Proving the ground-state spin of a ligand-bridged pair of spin-3/2 ions, with an extra electron as the crystal field varies

The cluster has seven orbitals and nine electrons, with model parameters in eV:
- ions A and B: orbitals d₁, d₂ and d₃ at ε = −9; U = 6, J = 1
- ligand L: orbital p at ε = 0; no interaction
Each atom has Σ εᵢnᵢ + U Σ nᵢ↑nᵢ↓, plus Kanamori's (U − 5J/2)nᵢnⱼ − 2J Sᵢ·Sⱼ + J(c†ᵢ↑c†ᵢ↓cⱼ↓cⱼ↑ + h.c.) for each pair of its orbitals. The hopping −t Σσ (c†ᵢσ cⱼσ + h.c.) has t = 0.8 for A(d₁)–L(p) and B(d₁)–L(p).

Let H(λ) be this Hamiltonian with λ eV added to the levels of A(d₁) and B(d₁). E(S) is the finite model's lowest energy with nine electrons and total spin S. Which spin is lowest at each point of 0 ≤ λ ≤ 5?

Lower bounds are rounded down, intervals where the spin is proved are rounded inwards, and those that contain a crossing outwards. Percentages come from the printed intervals.

Values on a grid prove nothing in between, but each E is a minimum of functions linear in λ, and so is concave. It therefore lies above the chord through any two lower bounds, between their points, and below the straight line ⟨H(λ)⟩ of any one trial state, whose slope is that state's occupation of the raised orbitals. The lower bounds below come from verified Cholesky factorizations (the numbers of multiplets are 490 for S = 1/2, 224 for S = 3/2 and 21 for S = 5/2; 1.1 s in all), and the lines from the lowest state at each point, rounded upwards.

λ | E(1/2) ≥ | line above E(1/2) | E(3/2) ≥ | line above E(3/2) | E(5/2) ≥ | line above E(5/2)
0 | −31.2115 | −31.2114 + 2.0365λ | −31.2076 | −31.2075 + 2.0349λ | −31.2441 | −31.244 + 3.0445λ
0.2 | −30.8044 | −31.2111 + 2.034λ | −30.8009 | −31.2073 + 2.0326λ | −30.7949 | −31.2008 + 2.0302λ
0.5 | −30.1947 | −31.21 + 2.0308λ | −30.1916 | −31.2062 + 2.0296λ | −30.1863 | −31.1999 + 2.0275λ
1 | −29.1805 | −31.2067 + 2.0263λ | −29.1779 | −31.2032 + 2.0254λ | −29.1735 | −31.1972 + 2.0239λ
2 | −27.1577 | −31.1974 + 2.02λ | −27.1558 | −31.1943 + 2.0194λ | −27.1526 | −31.1892 + 2.0184λ
2.4 | −26.3501 | −31.1932 + 2.0181λ | −26.3484 | −31.1904 + 2.0176λ | −26.3456 | −31.1856 + 2.0168λ
2.5 | −26.1483 | −31.1921 + 2.0176λ | −26.1467 | −31.1893 + 2.0172λ | −26.1439 | −31.1846 + 2.0164λ
3 | −25.1400 | −31.1868 + 2.0157λ | −25.5011 | −28.788 + 1.0957λ | −25.1362 | −31.1799 + 2.0147λ
3.6 | −24.7464 | −25.2606 + 0.1429λ | −24.8500 | −28.7228 + 1.0759λ | −23.9279 | −31.1742 + 2.0129λ
5 | −24.5894 | −25.0301 + 0.0882λ | −23.3652 | −28.6076 + 1.0486λ | −21.1122 | −31.1615 + 2.0099λ

The lines above E(1/2) from λ = 1 and 2 meet at λ ≈ 1.4762, at a height of −28.2155. The nearest rival chord, under E(3/2), is at −28.2150 there and clears both ends too, so S = 1/2 on that whole interval. Between λ = 0 and 0.2, the chord under E(1/2) minus the line −31.244 + 3.0445λ above E(5/2) goes from 0.0325 to −0.1693, which gives S = 5/2 from 0 up to 0.03. Between λ = 0.2 and 0, the chord under E(5/2) minus the line −31.2111 + 2.034λ above E(1/2) goes from 0.0094 to −0.0330, which gives S = 1/2 from 0.2 down to 0.16. Between λ = 3 and 2.5, the chord under E(1/2) minus the line −28.788 + 1.0957λ above E(3/2) goes from 0.3609 to −0.09955, which gives S = 3/2 from 3 down to 2.61. The points were chosen one at a time, each near the middle of a long stretch that was still open. Using every interval's chords and the lines from its two ends, they decide this much:

point added | proved | share of the range left open
0 and 5 | S = 5/2 on (0, 0.01); S = 1/2 on (4.18, 5) | 83%
2 | S = 5/2 on (0, 0.03); S = 1/2 on (1.82, 2) and (3.96, 5) | 75%
3 | S = 5/2 on (0, 0.03); S = 1/2 on (1.82, 2) and (3.76, 5); S = 3/2 on (2.61, 3.43) | 55%
1 | S = 5/2 on (0, 0.03); S = 1/2 on (0.85, 2) and (3.76, 5); S = 3/2 on (2.61, 3.43) | 35%
0.5 | S = 5/2 on (0, 0.03); S = 1/2 on (0.41, 2) and (3.76, 5); S = 3/2 on (2.61, 3.43) | 26%
2.4 | S = 5/2 on (0, 0.03); S = 1/2 on (0.41, 2.4) and (3.76, 5); S = 3/2 on (2.61, 3.43) | 18%
0.2 | S = 5/2 on (0, 0.03); S = 1/2 on (0.16, 2.4) and (3.76, 5); S = 3/2 on (2.61, 3.43) | 13%
3.6 | S = 5/2 on (0, 0.03); S = 1/2 on (0.16, 2.4) and (3.72, 5); S = 3/2 on (2.61, 3.7) | 7.2%
2.5 | S = 5/2 on (0, 0.03); S = 1/2 on (0.16, 2.5) and (3.72, 5); S = 3/2 on (2.61, 3.7) | 5.2%

The sextet and the doublet cross somewhere in 0.03 ≤ λ ≤ 0.16. At λ = 0 their lines' slopes are 3.0445 and 2.0365, so raising λ favours the doublet. The doublet and the quartet cross somewhere in 2.50 ≤ λ ≤ 2.61. The quartet and the doublet cross somewhere in 3.70 ≤ λ ≤ 3.72. At λ = 3.6 their lines' slopes are 1.0759 and 0.1429, so raising λ favours the doublet.